Which excitation classes a density-matrix bound needs: S-nitrosomethanethiol (CH₃SNO) with C–S at 3 Å, (8e, 8o)

The model geometry is Cs, with these bond lengths in Å: C–S 1.79; N–S 1.82; N–O 1.17; C–H1, C–H3 1.09; C–H2 1.10. Angles: N–S–C 102°, O–N–S 117°, H2–C–S 107°, H1–C–S 111°. Dihedrals: H1–C–S–N −119°, O–N–S–C 0°, N–S–C–H2 0°. From there C–S is set to 3 Å, the pieces moving rigidly. H is the Coulomb Hamiltonian of 8 electrons in the 8 natural orbitals of a ¹A′ CASSCF/6-31G solution, with 16 inner orbitals (13 a′, 3 a″) kept full. This finite model is defined by its integrals in double precision, and its lower bounds say nothing about the continuum.

Orbitals (Cs labels; main atomic weights):
1 (a′): σ(C–H2); C 2p 45%, H2 1s 42%
2 (a′): σ(N–S); N 2p 51%, S 3p 46%
3 (a″): π(N–O); O 2p 58%, N 2p 42%
4 (a′): σ(C–S); S 3p 54%, C 2p 39%
5 (a′): σ*(C–S); C 2p 48%, S 3p 42%
6 (a″): π*(N–O); N 2p 55%, O 2p 42%
7 (a′): σ*(N–S); S 3p 47%, N 2p 35%
8 (a′): σ*(C–H2); H2 1s 55%, C 2p 31%

The determinant Φ with occupations |22220000⟩ lies at −566.0604 hartree. E is H's lowest singlet eigenvalue, in millihartree (mEh) from there, and −E will be called the correlation energy. If operators are sorted by whether each index is filled or empty in Φ, which classes tighten the lower bound?

Energy bounds are rounded outwards (lower ones down, upper ones up). The gaps and percentages that follow come from the printed numbers.

⟨H⟩ is linear in the one- and two-electron density matrices (the moments), so its minimum under conditions that every state obeys is a lower bound, here certified in interval arithmetic. The minimizing moments are called the optimum. With annihilators a, occupations n = a†a and their total N, ⟨B†B⟩ ≥ 0 for any linear combination B of monomials aa (D), a†a† (Q) or a†a (G). For aaa (T1) or a†aa (T2), the three-electron terms cancel in ⟨B†B + BB†⟩ ≥ 0. The moments are spin-invariant, and obey the sum rules ⟨X(N − 8)⟩ = ⟨XS_z⟩ = 0 for X = 1 or a†a.

Full CI (924 ¹A′ functions) gives a state Ψ with the leading weights |22220000⟩ 0.728, |22202000⟩ 0.175, |22020200⟩ 0.041, |20220020⟩ 0.020, |22002200⟩ 0.010, |02220002⟩ 0.0064 and occupations 1.979, 1.937, 1.889, 1.609, 0.392, 0.111, 0.062, 0.020. Ψ proves E ≤ −182.451 and is numerically exact, so a lower bound's gap to that is its own slack. DQG gives E ≥ −189.12 in 0.3 s, a gap of 6.669 mEh, or 3.7% of the correlation energy.

Write o for an annihilator on the filled orbitals 1, 2, 3 and 4, and v for one on the empty 5, 6, 7 and 8. The column Φ has ⟨B†B⟩, or ⟨B†B + BB†⟩, in Φ for a monomial B on distinct spin orbitals. Moments are uncertified. Barring one class of monomials from the B of DQG gives:
class | monomials | Φ | E ≥ without it | factor on the gap
oo (D) | C(8,2) = 28 | 1 | −193.22 | ×1.61
ov (D) | 8×8 = 64 | 0 | −192.25 | ×1.47
vv (D) | C(8,2) = 28 | 0 | −193.59 | ×1.67
o†o† (Q) | C(8,2) = 28 | 0 | −192.81 | ×1.55
o†v† (Q) | 8×8 = 64 | 0 | −191.52 | ×1.36
v†v† (Q) | C(8,2) = 28 | 1 | −192.29 | ×1.48
o†o (G) | 8×8 = 64 | 0 | −1080 | ×135
o†v (G) | 8×8 = 64 | 0 | −534 | ×52.7
v†o (G) | 8×8 = 64 | 1 | −444 | ×39.2
v†v (G) | 8×8 = 64 | 0 | −1146 | ×144

Without vv, the optimum violates D, for example on orbitals 4 [σ(C–S)], 5 [σ*(C–S)] and 8 [σ*(C–H2)]. Take B₁ = a₄↓a₄↑, B₂ = a₅↓a₅↑ and B₃ = a₈↓a₈↑.
rounded mean of | Ψ | optimum
B₁†B₁ = n₄↑n₄↓ | 0.802 | 0.800
B₂†B₂ = n₅↑n₅↓ | 0.193 | 0.182
B₃†B₃ = n₈↑n₈↓ | 0.009 | 0.011
B₁†B₂ = a†₄↑a†₄↓a₅↓a₅↑ | −0.393 | −0.390
B₁†B₃ = a†₄↑a†₄↓a₈↓a₈↑ | −0.002 | −0.022
B₂†B₃ = a†₅↑a†₅↓a₈↓a₈↑ | 0.002 | −0.026
For B = B₁ + 2B₂ + 2B₃, the last column gives ⟨B†B⟩ = 0.800 + 4×0.182 + 4×0.011 − 4×0.390 − 4×0.022 − 8×0.026 = −0.284, against 0.046 in Ψ.

Without o†o†, the optimum violates Q, for example on orbitals 3 [π(N–O)], 4 [σ(C–S)] and 5 [σ*(C–S)]. Take B₁ = a†₅↑a†₅↓, B₂ = a†₄↑a†₄↓ and B₃ = a†₃↑a†₃↓.
rounded mean of | Ψ | optimum
B₁†B₁ = (1−n₅↑)(1−n₅↓) = 1 − n₅↑ − n₅↓ + n₅↑n₅↓ | 0.801 | 0.802
B₂†B₂ = (1−n₄↑)(1−n₄↓) = 1 − n₄↑ − n₄↓ + n₄↑n₄↓ | 0.193 | 0.187
B₃†B₃ = (1−n₃↑)(1−n₃↓) = 1 − n₃↑ − n₃↓ + n₃↑n₃↓ | 0.054 | 0.055
B₁†B₂ = a₅↓a₅↑a†₄↑a†₄↓ = a†₄↑a†₄↓a₅↓a₅↑ | −0.393 | −0.389
B₁†B₃ = a₅↓a₅↑a†₃↑a†₃↓ = a†₃↑a†₃↓a₅↓a₅↑ | 0.000 | 0.040
B₂†B₃ = a₄↓a₄↑a†₃↑a†₃↓ = a†₃↑a†₃↓a₄↓a₄↑ | 0.000 | −0.070
For B = B₁ + 2B₂ + B₃, the last column gives ⟨B†B⟩ = 0.802 + 4×0.187 + 0.055 − 4×0.389 + 2×0.040 − 4×0.070 = −0.151, against 0.055 in Ψ.

Without v†v, the optimum violates G, for example on orbitals 3 [π(N–O)], 6 [π*(N–O)] and 8 [σ*(C–H2)]. Take B₁ = a†₃↑a₈↓ and B₂ = a†₆↑a₈↓.
rounded mean of | Ψ | optimum
B₁†B₁ = (1−n₃↑)n₈↓ = n₈↓ − n₃↑n₈↓ | 0.001 | 0.000
B₂†B₂ = (1−n₆↑)n₈↓ = n₈↓ − n₆↑n₈↓ | 0.010 | −0.097
B₁†B₂ = −n₈↓a†₆↑a₃↑ | 0.000 | 0.506
The last column's −0.097 for B₂ is already impossible, and the cross term makes it worse. For B = B₁ − B₂, ⟨B†B⟩ = 0.000 − 0.097 − 2×0.506 = −1.109, against 0.011 in Ψ.

Now add one three-index class to DQG. An eigenvalue is the least value of a condition's mean square over B with coefficients of norm 1, here at the DQG optimum (– if above −10⁻⁵).
class | monomials | Φ | eigenvalue | E ≥ | gap closed
ooo (T1) | C(8,3) = 56 | 1 | – | −189.12 | 0%
oov (T1) | C(8,2)×8 = 224 | 0 | −0.0068 | −187.31 | 27%
ovv (T1) | 8×C(8,2) = 224 | 0 | −0.0064 | −187.10 | 30%
vvv (T1) | C(8,3) = 56 | 1 | – | −189.12 | 0%
o†oo (T2) | 8×C(8,2) = 224 | 0 | −0.0023 | −189.06 | 0.9%
o†ov (T2) | 8×8×8 = 512 | 0 | −0.0081 | −186.56 | 38%
o†vv (T2) | 8×C(8,2) = 224 | 1 | – | −189.12 | 0%
v†oo (T2) | 8×C(8,2) = 224 | 1 | – | −189.12 | 0%
v†ov (T2) | 8×8×8 = 512 | 0 | −0.0083 | −187.13 | 30%
v†vv (T2) | 8×C(8,2) = 224 | 0 | −0.0015 | −189.05 | 1.0%

Within o†ov, the DQG optimum violates T2, for example on orbitals 1 [σ(C–H2)], 4 [σ(C–S)] and 8 [σ*(C–H2)]. For B = a†₄↓a₈↑a₁↑ (braces are anticommutators), {B†, B} = n₁↑(1−n₄↓)n₈↑ + (1−n₁↑)n₄↓(1−n₈↑) = n₄↓ − n₁↑n₄↓ + n₁↑n₈↑ − n₄↓n₈↑ has the rounded mean 0.000 in Ψ, but −0.005 in that optimum. Alone, this inequality gives E ≥ −188.75, closing 5.5% of the gap.

Two classes in the same B also bring their cross terms. The best six of the 21 pairs within T1 or T2:
pair | their separate shares | E ≥ | gap closed
o†ov with v†ov | 38% and 30% | −184.96 | 62%
oov with ovv | 27% and 30% | −185.21 | 59%
o†ov with v†vv | 38% and 1.0% | −185.64 | 52%
o†oo with v†ov | 0.9% and 30% | −185.89 | 48%
o†ov with v†oo | 38% and 0% | −186.09 | 45%
o†oo with o†ov | 0.9% and 38% | −186.15 | 45%

Across o†ov and v†ov, the DQG optimum violates T2, for example on orbitals 2 [σ(N–S)], 5 [σ*(C–S)] and 6 [π*(N–O)]. Take B₁ = a†₅↓a₆↓a₂↑ and B₂ = a†₂↓a₆↓a₂↑.
rounded mean of | Ψ | DQG
{B₁†, B₁} = n₂↑(1−n₅↓)n₆↓ + (1−n₂↑)n₅↓(1−n₆↓) = n₅↓ − n₂↑n₅↓ + n₂↑n₆↓ − n₅↓n₆↓ | 0.0489 | 0.0458
{B₂†, B₂} = n₂↑(1−n₂↓)n₆↓ + (1−n₂↑)n₂↓(1−n₆↓) | 0.0022 | 0.0004
{B₁†, B₂} = −[n₂↑n₆↓ − (1−n₂↑)(1−n₆↓)]a†₂↓a₅↓ = (1 − n₂↑ − n₆↓)a†₂↓a₅↓ | −0.0004 | 0.0069
In the last column the cross term's size exceeds the Cauchy–Schwarz limit √(0.0458×0.0004) = 0.0043. For B = B₁ − 5B₂, ⟨B†B + BB†⟩ = 0.0458 + 25×0.0004 − 10×0.0069 = −0.0132, against 0.1079 in Ψ. Alone, this 2×2 block gains next to nothing.

Across oov and ovv, the DQG optimum violates T1, for example on orbitals 2 [σ(N–S)], 4 [σ(C–S)], 5 [σ*(C–S)] and 7 [σ*(N–S)]. Take B₁ = a₇↑a₅↑a₄↓ and B₂ = a₇↑a₄↑a₂↓.
rounded mean of | Ψ | DQG
{B₁†, B₁} = n₄↓n₅↑n₇↑ + (1−n₄↓)(1−n₅↑)(1−n₇↑) = 1 − n₄↓ − n₅↑ − n₇↑ + n₄↓n₅↑ + n₄↓n₇↑ + n₅↑n₇↑ | 0.0010 | 0.0004
{B₂†, B₂} = n₂↓n₄↑n₇↑ + (1−n₂↓)(1−n₄↑)(1−n₇↑) | 0.0021 | 0.0002
{B₁†, B₂} = [n₇↑ + (1−n₇↑)]a†₄↓a†₅↑a₄↑a₂↓ = a†₄↓a†₅↑a₄↑a₂↓ | 0.0003 | 0.0014
In the last column the cross term's size exceeds the Cauchy–Schwarz limit √(0.0004×0.0002) = 0.0003. For B = B₁ − B₂, ⟨B†B + BB†⟩ = 0.0004 + 0.0002 − 2×0.0014 = −0.0022, against 0.0025 in Ψ. Alone, this 2×2 block gains next to nothing.

From the best pair, classes are added according to the eigenvalue that they expose at the last optimum.
added | eigenvalue | spin-adapted operators | E ≥ | gap over −E | DQG gap closed | seconds
o†ov, v†ov | −0.0095 | 384 | −184.96 | 1.4% | 62% | 1.0
o†vv | −0.0025 | 472 | −184.198 | 0.96% | 74% | 1.3
o†oo | −0.0032 | 560 | −183.373 | 0.51% | 86% | 1.9
v†oo | −0.00090 | 648 | −183.064 | 0.34% | 91% | 2.6
v†vv | −0.00043 | 736 | −182.709 | 0.14% | 96% | 4.8
ooo, oov, ovv, vvv | not calculated | 960 | −182.705 | 0.14% | 96% | 5.6

With 40% of the operators, o†ov and v†ov bring 65% of what all of T1 and T2 bring.